Three-spin clusters in a Heisenberg magnet on a square with a triangular roof

Site i has spin sᵢ and spin vector Sᵢ (ħ = 1). Enclose the lowest eigenvalue E₀ of
  (a) H = 5S₁·S₂ + 5S₁·S₄ + 5S₁·S₅ + 5S₂·S₃ + 5S₂·S₅ + 4S₃·S₄, with all spins 1/2
  (b) H = 2S₁·S₂ + S₁·S₄ + S₁·S₅ + S₂·S₃ + S₂·S₅ + 2S₃·S₄, with all spins 1/2
  (c) H = 4S₁·S₂ + 3S₁·S₄ + 4S₁·S₅ + 3S₂·S₃ + 4S₂·S₅ + 3S₃·S₄, with all spins 1/2

Bounds are rounded outwards (lower ones down, upper ones up). Percentages come from the rounded numbers as printed.

(a) Giving each term its own lowest eigenvalue, E₀ ≥ −87/4. On the doublets of three spins ½, the swaps 2Sᵢ·Sⱼ + ½ act as reflections in mirrors 60° apart. So a cluster with couplings u, v, w has the levels −(u + v + w)/4 ± R/2, with R² = u² + v² + w² − uv − uw − vw, and a quartet at (u + v + w)/4. Split H into these parts:
  (1/3)S₁·S₂ + (2/3)S₂·S₃ has R² = 1/9 + 4/9 − 2/9 = 1/3, minimum −1/4 − √3/6
  (14/3)S₁·S₂ + (14/3)S₁·S₅ + (14/3)S₂·S₅ has R² = 196/9 + 196/9 + 196/9 − 196/9 − 196/9 − 196/9 = 0, minimum −7/2
  (13/3)S₁·S₄ + (13/6)S₃·S₄ has R² = 169/9 + 169/36 − 169/18 = 169/12, minimum −13/8 − 13√3/12
  (2/3)S₁·S₄ + (1/3)S₁·S₅ has R² = 4/9 + 1/9 − 2/9 = 1/3, minimum −1/4 − √3/6
  (11/3)S₂·S₃ + (11/6)S₃·S₄ has R² = 121/9 + 121/36 − 121/18 = 121/12, minimum −11/8 − 11√3/12
  (2/3)S₂·S₃ + (1/3)S₂·S₅ has R² = 1/3, minimum −1/4 − √3/6
The shared terms add up: 1/3 + 14/3 = 5 for S₁·S₂; 2/3 + 11/3 + 2/3 = 5 for S₂·S₃; 14/3 + 1/3 = 5 for S₁·S₅, S₂·S₅; 13/3 + 2/3 = 5 for S₁·S₄; 13/6 + 11/6 = 4 for S₃·S₄. So E₀ ≥ −29/4 − 5√3/2 ≥ −11.5802.

For an upper bound, take 2a − 2b + c + d, where a = (1,4)(2,3), b = (1,2)(3,4), c = (1,4)(2,5), d = (1,5)(2,3) are products of singlets (↑↓ − ↓↑)/√2, with the free spin up. Between two of them, Sᵢ·Sⱼ is −3/4 or 3/4 times the overlap if their bonds link i to j in an odd or even number of steps, and otherwise 0. So
  ⟨a|H|a⟩ = (3/4)(−5 − 5) = −15/2
  ⟨a|b⟩ = −1/2, ⟨a|H|b⟩ = (−3/8)(−5 − 5 − 5 − 4) = 57/8
  ⟨a|c⟩ = 1/2, ⟨a|H|c⟩ = (3/8)(−5 − 5 − 5) = −45/8
  ⟨a|d⟩ = 1/2, ⟨a|H|d⟩ = (3/8)(−5 − 5 − 5) = −45/8
  ⟨b|H|b⟩ = (3/4)(−5 − 4) = −27/4
  ⟨b|c⟩ = −1/4, ⟨b|H|c⟩ = (−3/16)(−5 − 5 + 5 − 5 − 5 − 4) = 57/16
  ⟨b|d⟩ = −1/4, ⟨b|H|d⟩ = (−3/16)(−5 − 5 − 5 − 5 + 5 − 4) = 57/16
  ⟨c|H|c⟩ = (3/4)(−5 − 5) = −15/2
  ⟨c|d⟩ = 1/4, ⟨c|H|d⟩ = (3/16)(5 − 5 − 5 − 5 − 5 + 4) = −33/16
  ⟨d|H|d⟩ = (3/4)(−5 − 5) = −15/2
and ⟨H⟩ = [4·(−15/2) − 8·(57/8) + 4·(−45/8) + 4·(−45/8) + 4·(−27/4) − 4·(57/16) − 4·(57/16) − 15/2 + 2·(−33/16) − 15/2]/[4 − 8·(−1/2) + 4·(1/2) + 4·(1/2) + 4 − 4·(−1/4) − 4·(−1/4) + 1 + 2·(1/4) + 1] = −1653/164 ≤ −10.0792.

Hence −11.5802 ≤ E₀ ≤ −10.0792, a gap of 15% of the trial energy's depth below the spectrum's mean (at 0). Numerically (uncertified) E₀ ≈ −10.0820, so the lower bound has over 99% of the slack.

(b) Term by term, E₀ ≥ −6. Split H into these parts:
  S₁·S₂ + (2/3)S₂·S₃ has R² = 1 + 4/9 − 2/3 = 7/9, minimum −5/12 − √7/6
  S₁·S₂ + S₁·S₅ + S₂·S₅ has R² = 1 + 1 + 1 − 1 − 1 − 1 = 0, minimum −3/4
  S₁·S₄ + (3/2)S₃·S₄ has R² = 1 + 9/4 − 3/2 = 7/4, minimum −5/8 − √7/4
  (1/3)S₂·S₃ + (1/2)S₃·S₄ has R² = 1/9 + 1/4 − 1/6 = 7/36, minimum −5/24 − √7/12
Here 1 + 1 = 2 for S₁·S₂; 2/3 + 1/3 = 1 for S₂·S₃; 3/2 + 1/2 = 2 for S₃·S₄. So E₀ ≥ −2 − √7/2 ≥ −3.3229.

For an upper bound, take 3a − b, where a = (1,2)(3,4), b = (1,4)(2,3). So
  ⟨a|H|a⟩ = (3/4)(−2 − 2) = −3
  ⟨a|b⟩ = −1/2, ⟨a|H|b⟩ = (−3/8)(−2 − 1 − 1 − 2) = 9/4
  ⟨b|H|b⟩ = (3/4)(−1 − 1) = −3/2
and ⟨H⟩ = [9·(−3) − 6·(9/4) − 3/2]/[9 − 6·(−1/2) + 1] = −42/13 ≤ −3.2307.

Hence −3.3229 ≤ E₀ ≤ −3.2307, a gap of 2.9% of the trial energy's depth below the spectrum's mean (at 0). Numerically E₀ ≈ −3.2428, so the lower bound has 87% of the slack.

(c) Term by term, E₀ ≥ −63/4. Split H into these parts:
  4S₁·S₂ + 4S₁·S₅ + 4S₂·S₅ has R² = 16 + 16 + 16 − 16 − 16 − 16 = 0, minimum −3
  3S₁·S₄ + (3/2)S₃·S₄ has R² = 9 + 9/4 − 9/2 = 27/4, minimum −9/8 − 3√3/4
  3S₂·S₃ + (3/2)S₃·S₄ has R² = 27/4, minimum −9/8 − 3√3/4
Here 3/2 + 3/2 = 3 for S₃·S₄. So E₀ ≥ −21/4 − 3√3/2 ≥ −7.8481.

For an upper bound, take 4a − 3b − 2c − 2d, where a = (1,2)(3,4), b = (1,4)(2,3), c = (1,4)(2,5), d = (1,5)(2,3). So
  ⟨a|H|a⟩ = (3/4)(−4 − 3) = −21/4
  ⟨a|b⟩ = −1/2, ⟨a|H|b⟩ = (−3/8)(−4 − 3 − 3 − 3) = 39/8
  ⟨a|c⟩ = −1/4, ⟨a|H|c⟩ = (−3/16)(−4 − 3 + 4 − 3 − 4 − 3) = 39/16
  ⟨a|d⟩ = −1/4, ⟨a|H|d⟩ = (−3/16)(−4 − 3 − 4 − 3 + 4 − 3) = 39/16
  ⟨b|H|b⟩ = (3/4)(−3 − 3) = −9/2
  ⟨b|c⟩ = 1/2, ⟨b|H|c⟩ = (3/8)(−3 − 3 − 4) = −15/4
  ⟨b|d⟩ = 1/2, ⟨b|H|d⟩ = (3/8)(−3 − 4 − 3) = −15/4
  ⟨c|H|c⟩ = (3/4)(−3 − 4) = −21/4
  ⟨c|d⟩ = 1/4, ⟨c|H|d⟩ = (3/16)(4 − 3 − 4 − 3 − 4 + 3) = −21/16
  ⟨d|H|d⟩ = (3/4)(−4 − 3) = −21/4
and ⟨H⟩ = [16·(−21/4) − 24·(39/8) − 16·(39/16) − 16·(39/16) + 9·(−9/2) + 12·(−15/4) + 12·(−15/4) + 4·(−21/4) + 8·(−21/16) + 4·(−21/4)]/[16 − 24·(−1/2) − 16·(−1/4) − 16·(−1/4) + 9 + 12·(1/2) + 12·(1/2) + 4 + 8·(1/4) + 4] = −462/67 ≤ −6.8955.

Hence −7.8481 ≤ E₀ ≤ −6.8955, a gap of 14% of the trial energy's depth below the spectrum's mean (at 0). Numerically E₀ ≈ −6.8985, so the lower bound has over 99% of the slack.